A particle in a wavy disc with the harmonics 2, 3 and 5

A hard wall follows (1.5ρ cos t, ρ sin t), with ρ = 1 − 0.1 cos 2t + 0.1 cos 3t + 0.05 cos 5t. Bound the lowest eigenvalue λ of the continuum −∇² inside.

Bounds, including those on the sums u and v, are rounded outwards (lower ones down, upper ones up). Percentages come from the printed bounds.

The area is 1.516875π, so Faber–Krahn gives λ ≥ 3.812. In polar coordinates, these two sums solve −∇²ψ = k²ψ exactly, for k = 1.96 and 2.07:

u = J₀(1.96r) − 0.12 J₁(1.96r) cos θ + 0.31 J₂(1.96r) cos 2θ + 0.24 J₃(1.96r) cos 3θ + 3.4 J₅(1.96r) cos 5θ
v = J₀(2.07r) − 0.02 J₁(2.07r) cos θ + 0.15 J₂(2.07r) cos 2θ + 0.37 J₃(2.07r) cos 3θ − 0.22 J₄(2.07r) cos 4θ + 2.8 J₅(2.07r) cos 5θ

Along the part of the wall that symmetry doesn't repeat, with each term rounded to three decimals and left out if that gives zero:

t | r, θ | u on the wall | v on the wall
0° | 1.575, 0.0° | −0.288 − 0.037 + 0.151 + 0.078 + 0.165 = 0.069 | −0.335 − 0.005 + 0.072 + 0.130 − 0.037 + 0.170 = −0.005
15° | 1.467, 10.1° | −0.215 − 0.045 + 0.140 + 0.059 + 0.078 = 0.017 | −0.273 − 0.006 + 0.068 + 0.101 − 0.023 + 0.081 = −0.052
30° | 1.262, 21.1° | −0.035 − 0.056 + 0.102 + 0.023 − 0.017 = 0.017 | −0.103 − 0.009 + 0.051 + 0.040 − 0.002 − 0.017 = −0.040
45° | 1.140, 33.7° | 0.092 − 0.055 + 0.048 − 0.008 − 0.039 = 0.038 | 0.024 − 0.009 + 0.024 − 0.014 + 0.009 − 0.041 = −0.007
60° | 1.117, 49.1° | 0.116 − 0.044 − 0.017 − 0.032 − 0.015 = 0.008 | 0.049 − 0.007 − 0.009 − 0.057 + 0.012 − 0.016 = −0.028
75° | 1.108, 68.1° | 0.126 − 0.025 − 0.087 − 0.034 + 0.033 = 0.013 | 0.059 − 0.004 − 0.045 − 0.060 − 0.001 + 0.035 = −0.016
90° | 1.100, 90.0° | 0.135 − 0.120 = 0.015 | 0.068 − 0.061 − 0.012 = −0.005
105° | 1.155, 111.9° | 0.076 + 0.024 − 0.091 + 0.038 − 0.040 = 0.007 | 0.008 + 0.004 − 0.046 + 0.066 − 0.001 − 0.042 = −0.011
120° | 1.289, 130.9° | −0.061 + 0.039 − 0.020 + 0.045 + 0.029 = 0.032 | −0.128 + 0.006 − 0.010 + 0.077 + 0.019 + 0.030 = −0.006
135° | 1.410, 146.3° | −0.170 + 0.042 + 0.057 + 0.012 + 0.101 = 0.042 | −0.231 + 0.006 + 0.028 + 0.021 + 0.019 + 0.105 = −0.052
150° | 1.383, 158.9° | −0.147 + 0.049 + 0.108 − 0.028 + 0.025 = 0.007 | −0.210 + 0.007 + 0.054 − 0.047 − 0.003 + 0.026 = −0.173
165° | 1.221, 169.9° | 0.006 + 0.062 + 0.125 − 0.041 − 0.035 = 0.117 | −0.062 + 0.010 + 0.063 − 0.071 − 0.013 − 0.036 = −0.109
180° | 1.125, 180.0° | 0.108 + 0.067 + 0.123 − 0.039 − 0.038 = 0.221 | 0.040 + 0.011 + 0.063 − 0.069 − 0.013 − 0.040 = −0.008

A fine grid with a bound on the second derivative proves u ≥ 0.0028 and v ≤ −0.0044 on the whole wall. As v(0) = 1, a nodal domain of v lies inside, so λ ≤ 2.07² = 4.2849. If u were negative somewhere inside, that nodal domain would have the level 1.96², and so by Faber–Krahn an area of at least 1.505π. For r ≤ 0.15, |Jₘ(x)| ≤ (x/2)ᵐ/m! gives u ≥ J₀(0.294) − 0.022 > 0. The remaining area 1.494375π is too small. So u is positive, and by Barta λ ≥ 1.96² = 3.8416. Linear programs for the coefficients, which must leave a margin for the gaps in the grid, give:

highest order | lower | upper | gap/upper | time
0 | 2.33 | 4.80 | 51% | 0.2 s
1 | 2.58 | 4.79 | 46% | 0.3 s
2 | 3.45 | 4.67 | 26% | 0.4 s
4 | 3.56 | 4.52 | 21% | 0.6 s
7 | 3.91 | 4.24 | 7.8% | 0.9 s
11 | 3.99 | 4.16 | 4.1% | 1.2 s
17 | 4.027 | 4.122 | 2.3% | 1.6 s

The best lower bound, 4.027, beats Faber–Krahn by 5.6%.